Lowest level of a hexomino with free and hard walls

A · B ·
C D E F

In the union of these 6 unit squares, a particle has the energy ∫|∇ψ|² + ∮αψ², so that ∂ψ/∂n + αψ = 0 on the boundary. Here α = ∞ (hard, ψ = 0) along the top of D, the top of B and the top of F; and α = 0 (free, or Neumann) on every other wall. Bound the lowest eigenvalue λ, in the continuum. How does λ respond to a change of one wall?

Bounds are rounded outwards (lower ones down, upper ones up). Gaps come from the printed bounds.

Along a straight run of squares, the energy per unit probability is at least the lowest level of an interval with the same length and end coefficients.

direction | runs | length | α at the ends | level ≥
along x | A, B | 1 | 0, 0 | 0
along x | CDEF | 4 | 0, 0 | 0
along y | AC | 2 | 0, 0 | 0
along y | BE | 2 | 0, ∞ | 0.616
along y | D, F | 1 | 0, ∞ | 2.467

No square's two runs are cheaper than A's, so slicing gives only λ ≥ 0.

From above, try a piecewise bilinear ψ with these corner values:

17 20  0  0  ·
17  0  0  0  0
12  9  2  1  0

Summed over A to F, ∫|∇ψ|² = (1294 + 0 + 820 + 304 + 16 + 4)/6 = 1219/3 and ∫ψ² = (7108 + 0 + 3610 + 412 + 28 + 4)/36 = 5581/18. So λ ≤ 7314/5581 ≤ 1.311.

Hersch's method gives each shared edge its own number p, and adds p∫ψ² over that edge to the energy on one side and −p∫ψ² on the other, which changes nothing in total. Each square then separates into intervals with these Robin coefficients at their ends (α at walls), and λ is at least the lowest square's level. The table gives each interval's two coefficients and its ground state, with rounded constants and coordinates measured within the square, and adds up the exact levels, each rounded down.

square | x ends: ground state | y ends: ground state | level ≥
A | (0, 0): 1 | (0.4, 0): cos(0.593(1−y)) | 0.351
B | (0, 0): 1 | (−0.8, ∞): sin(0.759(1−y)) | 0.576
C | (0, 1.3): cos(0.943x) | (0, −0.4): cosh(0.678y) | 0.889 − 0.460 = 0.429
D | (−1.3, 0.7): cosh(1.36(1−x) + 0.57) | (0, ∞): cos(πy/2) | −1.840 + 2.467 = 0.627
E | (−0.7, 1.3): sinh(0.509(1−x) + 0.41) | (0, 0.8): cos(0.791y) | −0.260 + 0.625 = 0.365
F | (−1.3, 0): cosh(1.45(1−x)) | (0, ∞): cos(πy/2) | −2.106 + 2.467 = 0.361

Hence λ ≥ 0.351, set by A. Subdividing tightens this. Each row below uses the optimal p on its grid for the lower bound, and Rayleigh–Ritz with piecewise biquadratic functions for the upper one. Graded parts grow as 1:3:5:… from both ends.

parts per side | numbers p | functions | lower | upper | gap/upper | time
1 | 5 | 30 | 0.394 | 0.848 | 54% | 7 ms
2 equal | 34 | 110 | 0.462 | 0.772 | 40% | 10 ms
4 graded | 164 | 414 | 0.554 | 0.699 | 21% | 20 ms
8 graded | 712 | 1598 | 0.607 | 0.672 | 9.7% | 70 ms
16 graded | 2960 | 6270 | 0.633 | 0.661 | 4.2% | 0.3 s

With a single wall changed, the same two methods give these enclosures of λ, for seven of the ten walls.

wall | α | lower | upper
top of F | ∞ → 0 | 0.555 | 0.575
top of D | ∞ → 0 | 0.1687 | 0.1699
top of B | ∞ → 0 | 0.621 | 0.661
top of A | 0 → ∞ | 1.431 | 1.468
left of B | 0 → ∞ | 0.626 | 0.665
right of F | 0 → ∞ | 0.625 | 0.665
bottom of CDEF | 0 → ∞ | 1.015 | 1.051